A one-dimensional mixture of four Bose gases with contact repulsion

Spinless particles fill an infinite line, with ħ = 1, total density 1 and pair potentials λc δ(x − x′). We bound the ground-state energy per particle, E, at λ = 0.05, 0.1, 1 and 2.

Species | Density | Mass | c with A | c with B | c with C | c with D
A (boson) | 0.2 | 1 | 8 | 1 | 0 | 3
B (boson) | 0.2 | 0.5 | 1 | 3 | 2 | 0
C (boson) | 0.3 | 2 | 0 | 2 | 4 | 5
D (boson) | 0.3 | 2 | 3 | 0 | 5 | 4

Bounds on E and e(γ) are rounded outwards (lower ones down, upper ones up). Gaps come from the printed numbers.

A Lieb–Liniger gas of density n, inverse mass μ and coupling g has the energy density μn³e(γ)/2, with γ = g/(μn). Here e rises from γ at weak coupling to π²/3, and is enclosed from its integral equation, at the unrounded γ. The lowest state of any symmetry is bosonic, so this is a lower bound for any set of species that share μ and g. Split H into such pieces, where the μ's of those that hold a species add to at most its 1/mass, and the g's of those that hold a pair to at most its λc. The pieces' energies add to a lower bound.

λ | Piece | n | μ | g | γ | e(γ) ≥ | Energy
0.05 | AB | 0.4 | 0.24 | 0.05 | 0.521 | 0.3786 | 0.00291
0.05 | AD | 0.5 | 0.27 | 0.1 | 0.741 | 0.5051 | 0.00852
0.05 | BC | 0.5 | 0.27 | 0.1 | 0.741 | 0.5051 | 0.00852
0.05 | CD | 0.6 | 0.23 | 0.1 | 0.725 | 0.4963 | 0.01233
0.05 | A | 0.2 | 0.49 | 0.25 | 2.55 | 1.226 | 0.00240
So E ≥ 0.0346. Unused coupling: AD 0.05, CD 0.15.
0.1 | AB | 0.4 | 0.28 | 0.1 | 0.893 | 0.5855 | 0.00525
0.1 | AD | 0.5 | 0.28 | 0.2 | 1.43 | 0.8327 | 0.01457
0.1 | BC | 0.5 | 0.28 | 0.2 | 1.43 | 0.8327 | 0.01457
0.1 | CD | 0.6 | 0.22 | 0.2 | 1.52 | 0.8684 | 0.02063
0.1 | A | 0.2 | 0.44 | 0.5 | 5.68 | 1.874 | 0.00330
So E ≥ 0.0583. Unused coupling: AD 0.1, CD 0.3.
1 | AB | 0.4 | 0.8 | 1 | 3.13 | 1.384 | 0.0354
1 | AD | 0.5 | 0.196 | 1.3 | 13.3 | 2.498 | 0.0306
1 | BC | 0.5 | 0.2 | 1.3 | 13.0 | 2.485 | 0.0311
1 | CD | 0.6 | 0.3 | 2.7 | 15.0 | 2.571 | 0.0833
1 | A | 0.2 | 0.004 | 5.7 | 7130 | 3.288 | 0.0001
1 | B | 0.2 | 1 | 0.7 | 3.50 | 1.475 | 0.0059
So E ≥ 0.186. Unused coupling: AD 1.7, BC 0.7, CD 2.3.
2 | AB | 0.4 | 0.84 | 2 | 5.95 | 1.912 | 0.0514
2 | AD | 0.5 | 0.159 | 2 | 25.2 | 2.826 | 0.0281
2 | BC | 0.5 | 0.16 | 2 | 25.0 | 2.823 | 0.0282
2 | CD | 0.6 | 0.34 | 5.96 | 29.2 | 2.883 | 0.1059
2 | A | 0.2 | 0.001 | 12 | 60000 | 3.288 | 0.00001
2 | B | 0.2 | 1 | 2 | 10.0 | 2.310 | 0.0092
2 | D | 0.3 | 0.001 | 0.04 | 133 | 3.193 | 0.00004
So E ≥ 0.222. Unused coupling: AD 4, BC 2, CC 0.04, CD 4.04.

From above, a group of species shares one Lieb–Liniger wavefunction, with μ averaged over its particles and g over its pairs. Groups that overlap are independent, and add the mean field λc n n′ for each two of their species. Separate domains divide the line; n is then the density inside one, and its energy is weighted by its share.

λ | Group | Domain (share) | n | μ | g | γ | e(γ) ≤ | Energy
0.05 | A | 1 (0.54) | 10/27 | 1 | 0.4 | 1.08 | 0.6778 | 0.00930
0.05 | C | 1 (0.54) | 5/9 | 0.5 | 0.2 | 0.720 | 0.4939 | 0.01143
0.05 | B | 2 (0.46) | 10/23 | 2 | 0.15 | 0.173 | 0.1441 | 0.00545
0.05 | D | 2 (0.46) | 15/23 | 0.5 | 0.2 | 0.613 | 0.4336 | 0.01383
So E ≤ 0.0401.
0.1 | A | 1 (0.53) | 20/53 | 1 | 0.8 | 2.12 | 1.092 | 0.01555
0.1 | C | 1 (0.53) | 30/53 | 0.5 | 0.4 | 1.41 | 0.8266 | 0.01986
0.1 | B | 2 (0.47) | 20/47 | 2 | 0.3 | 0.353 | 0.2717 | 0.00984
0.1 | D | 2 (0.47) | 30/47 | 0.5 | 0.4 | 1.25 | 0.7574 | 0.02314
So E ≤ 0.0684.
1 | A | 1 (0.5) | 0.4 | 1 | 8 | 20.0 | 2.725 | 0.0436
1 | C | 1 (0.5) | 0.6 | 0.5 | 4 | 13.3 | 2.502 | 0.0676
1 | B | 2 (0.5) | 0.4 | 2 | 3 | 3.75 | 1.532 | 0.0490
1 | D | 2 (0.5) | 0.6 | 0.5 | 4 | 13.3 | 2.502 | 0.0676
So E ≤ 0.228.
2 | A | 1 (0.49) | 20/49 | 1 | 16 | 39.2 | 2.980 | 0.0496
2 | C | 1 (0.49) | 30/49 | 0.5 | 8 | 26.1 | 2.842 | 0.0799
2 | B | 2 (0.51) | 20/51 | 2 | 6 | 7.65 | 2.112 | 0.0650
2 | D | 2 (0.51) | 10/17 | 0.5 | 8 | 27.2 | 2.858 | 0.0742
So E ≤ 0.269.

Method | λ = 0.05 | λ = 0.1 | λ = 1 | λ = 2
E ≥, pieces of one species (0.1 s per λ) | 0.0171 | 0.0274 | 0.067 | 0.074
E ≥, pieces of up to two species (0.08 s) | 0.0346 | 0.0583 | 0.186 | 0.222
E ≥, pieces of up to three species (0.08 s) | 0.0346 | 0.0583 | 0.186 | 0.222
E ≥, pieces of up to four species (0.07 s) | 0.0346 | 0.0583 | 0.186 | 0.222
E ≤, all independent | 0.0567 | 0.1065 | 0.858 | 1.655
E ≤, one group | 0.0579 | 0.1077 | 0.614 | 0.869
E ≤, all apart | 0.0865 | 0.1550 | 0.692 | 0.896
E ≤, best grouping | 0.0401 | 0.0684 | 0.228 | 0.269
best gap/upper bound | 14% | 15% | 18% | 17%